Stark shift of trifluoromethanesulfonic acid at 20 kV/cm

Treat trifluoromethanesulfonic acid (SMILES O=S(=O)(O)C(F)(F)F), with the dihedral C–S–O–H near 90°, as a rigid rotor with principal axes a, b and c, ignoring nuclear spin and any torsion or inversion (whose tunnelling can average away a component of a real dipole). Its calculated dipole (B3LYP/def2-SVPD) is 0.73 D along the a axis, 2.25 D along the b axis and 1.27 D along the c axis. With no angular momentum about the field, a state is a function of the field's direction n = (x, y, z) in the frame (a, b, c). In GHz, with its rounded rotational constants, a coupling of 0.5034 per D·kV/cm and L = −i n×∇ on the unit sphere,

H = 2.592 L_x² + 1.543 L_y² + 1.533 L_z² − 7.3x − 22.7y − 12.8z.

Bound its lowest eigenvalue E, and how well 20 kV/cm orients the dipole. All claims are about this model, not about experiment.

Bounds, including derived ones and any figure marked "at least", are rounded outwards (lower ones down, upper ones up), and the field term's minimum is rounded down. Gaps and percentages come from the printed bounds.

The field term alone gives E ≥ −27.0633. To use the kinetic energy, take Barta's bound E ≥ min Hψ/ψ with ψ = exp(k·n). The linear part of this local energy is (3.076k_x − 7.3)x + (4.125k_y − 22.7)y + (4.135k_z − 12.8)z, and the rest is −2.592(n×k)_x² − 1.543(n×k)_y² − 1.533(n×k)_z². Cancelling the linear part, with k ≈ (2.37, 5.5, 3.1), proves E ≥ −112.1, worse than before. The better choice k = (0.6, 1.76, 0.99) has

Hψ/ψ ≈ −5.454x − 15.44y − 8.706z − 6.261x² + 3.238xy + 1.833xz − 3.092y² + 9.033yz − 8.584z².

Add 11.15(x² + y² + z² − 1), which is zero, and complete the squares:

4.889(x + 0.3311y + 0.1875z − 0.5578)² + 7.522(y + 0.5601z − 0.9063)² + 0.03416(z − 0.6964)² − 18.866.

Done in exact fractions, this gives E ≥ −18.87.

From above, k = (0.77, 2.15, 1.2) has |⟨n⟩| = coth 2|k| − 1/(2|k|) = 0.8062530, with |k| = 2.579806, and energy (0.8062530/2.579806)(1.538·0.77² + 2.0625·2.15² + 2.0675·1.2² − 7.3·0.77 − 22.7·2.15 − 12.8·1.2). Hence E ≤ −17.614.

For a convergent ladder, keep the spherical harmonics up to J, and within the rest replace the field term by its minimum, about −27.0633. That lowers H and leaves only shell J + 1 coupled; higher shells lie above 1.533(J + 2)(J + 3) − 27.0633. At J = 0 the coupled levels solve E = −7.3²/[3(−23.99 − E)] − 22.7²/[3(−22.94 − E)] − 12.8²/[3(−22.93 − E)], and the bound is the least of all these.

J | lower | Ritz (upper) | gap/|E| | time
0 | −31 | 0 | 175% | 5 ms
1 | −26 | −13 | 74% | 6 ms
2 | −19.3 | −17.0 | 13% | 5 ms
3 | −17.75 | −17.61 | 0.79% | 6 ms
4 | −17.6795 | −17.6739 | 0.032% | 7 ms
5 | −17.67738 | −17.67723 | 0.00085% | 8 ms
6 | −17.677339 | −17.677335 | 2.3×10⁻⁵% | 10 ms
7 | −17.677338 | −17.677337 | 5.7×10⁻⁶% | 10 ms

So the exponentials miss E by 6.7% from below and 0.36% from above, and the ladder passes them at J = 3 and J = 4. Second-order perturbation theory, −(7.3²/3.076 + 22.7²/4.125 + 12.8²/4.135)/3 = −60.6, is too low by at least 42. Harmonic libration about the field, with quanta 9.116 and 11.67, gives half their sum less 27.0633, or −16.67, too high by at least 1.0. Taken alone, the dipole along a gives [−3.3751, −3.3750], the dipole along b gives [−14.123, −14.122] and the dipole along c gives [−6.6239, −6.6238]; their sum is too low by at least 6.4.

E is concave in the field, and its slope against the relative field is −√(7.3² + 22.7² + 12.8²)⟨cos⟩, for the angle between dipole and field. At 19.8 and 20.2 kV/cm it is at least −17.45901 and −17.89594, against at most −17.67733 midway. So (−17.45901 + 17.67733)/0.01 ≤ √(7.3² + 22.7² + 12.8²)⟨cos⟩ ≤ (−17.67733 + 17.89594)/0.01, and for trifluoromethanesulfonic acid ⟨cos⟩ lies in [0.8067, 0.8078]. The last Ritz state has ⟨n⟩ = (0.238, 0.672, 0.379), uncertified, for a dipole along (0.27, 0.839, 0.473). The next eigenvalue of this H, 3.076 above E without a field, lies in [−8.751642, −8.751641] by the last row's matrices, which is 8.92569 to 8.92570 above it.

Gaps and ratios use the printed bounds unless stated. Intermediate decimals and uncertified values are each rounded from full precision. The comparisons with E use the table's best bounds, which are tighter than the worked exponentials'.